A sum of squares for two coupled anharmonic coordinates

(a) A particle in two dimensions has H = −∇² + V with V = x⁴ + x²y/4 − x²/4 + y²/4 (ħ²/2m = 1). E₀ is its lowest energy. Enclose E₀ between a sum of squares and a Gaussian.
(b) As in (a), with V = x⁴ + x²y/2 − x²/4 + y²/4.

Bounds are rounded outwards (lower ones down, upper ones up). Gaps and percentages come from the rounded numbers as printed.

(a) For any real vector field W, H = ΣAᵢ†Aᵢ + U with Aᵢ = ∂ᵢ + Wᵢ and U = V + div W − |W|². So E₀ ≥ min U.

W = (5x/12, 5y/12) has div W = 5/6 and |W|² = 25x²/144 + 25y²/144, so
  U = x⁴ + x²y/4 − 61x²/144 + 11y²/144 + 5/6
    = (x² + y/8 − 35/144)² + x²/16 + (35/576)(y + 1/2)² + 3935/5184
and E₀ ≥ 3935/5184 > 0.759.

W = (4x/5, 2y/5) has div W = 6/5 and |W|² = 16x²/25 + 4y²/25, so
  U = x⁴ + x²y/4 − 89x²/100 + 9y²/100 + 6/5
    = (x² + y/8 − 9/20)² + x²/100 + (119/1600)(y + 90/119)² + 2841/2975
and E₀ ≥ 2841/2975 > 0.954.

W = (9x/10, 9y/20 + 1/8) has div W = 27/20 and |W|² = 81x²/100 + 81y²/400 + 9y/80 + 1/64, so
  U = x⁴ + x²y/4 − 53x²/50 + 19y²/400 − 9y/80 + 427/320
    = (x² + y/8 − 11/20)² + x²/25 + (51/1600)(y + 20/51)² + 83801/81600
and E₀ ≥ 83801/81600 > 1.026.

Upper bound. Let ψ² be Gaussian with variances (α, β) and mean (0, y₀), so that its kinetic energy is 1/(4α) + 1/(4β). Here ⟨V⟩ = 3α² + y₀α/4 − α/4 + y₀²/4 + β/4. With α = 1/3, β = 1 and y₀ = −1/6, E₀ ≤ (3/4 + 1/4) + (1/3 − 1/72 − 1/12 + 37/144) = 215/144 < 1.494.

So 1.026 ≤ E₀ ≤ 1.494, a gap of 32% of the zero-point energy (1.47). Numerically (uncertified) E₀ ≈ 1.4563. On the same scale the lower bounds 0.759, 0.954 and 1.026 miss it by 47%, 34% and 29%, and the upper by 2.6%.

(b) W = (x/3, y/3) has div W = 2/3 and |W|² = x²/9 + y²/9, so
  U = x⁴ + x²y/2 − 13x²/36 + 5y²/36 + 2/3
    = (x² + y/4 − 2/9)² + x²/12 + (11/144)(y + 8/11)² + 514/891
and E₀ ≥ 514/891 > 0.576.

W = (2x/3, y/3) has div W = 1 and |W|² = 4x²/9 + y²/9, so
  U = x⁴ + x²y/2 − 25x²/36 + 5y²/36 + 1
    = (x² + y/4 − 7/18)² + x²/12 + (11/144)(y + 14/11)² + 646/891
and E₀ ≥ 646/891 > 0.725.

W = (4x/5, 2y/5 + 1/5) has div W = 6/5 and |W|² = 16x²/25 + 4y²/25 + 4y/25 + 1/25, so
  U = x⁴ + x²y/2 − 89x²/100 + 9y²/100 − 4y/25 + 29/25
    = (x² + y/4 − 9/20)² + x²/100 + (11/400)(y + 13/11)² + 1011/1100
and E₀ ≥ 1011/1100 > 0.919.

W = (x, x²/2 + y/2) has div W = 3/2 and |W|² = x⁴/4 + x²y/2 + x² + y²/4, so
  U = 3x⁴/4 − 5x²/4 + 3/2
    = (3/4)(x² − 5/6)² + 47/48
and E₀ ≥ 47/48 > 0.979.

Upper bound. Here ⟨V⟩ = 3α² + y₀α/2 − α/4 + y₀²/4 + β/4. With α = 1/3, β = 1 and y₀ = −1/3, E₀ ≤ (3/4 + 1/4) + (1/3 − 1/18 − 1/12 + 5/18) = 53/36 < 1.473.

So 0.979 ≤ E₀ ≤ 1.473, a gap of 34% of the zero-point energy (1.44). Numerically (uncertified) E₀ ≈ 1.4205. On the same scale the lower bounds 0.576, 0.725, 0.919 and 0.979 miss it by 59%, 48%, 35% and 31%, and the upper by 3.6%.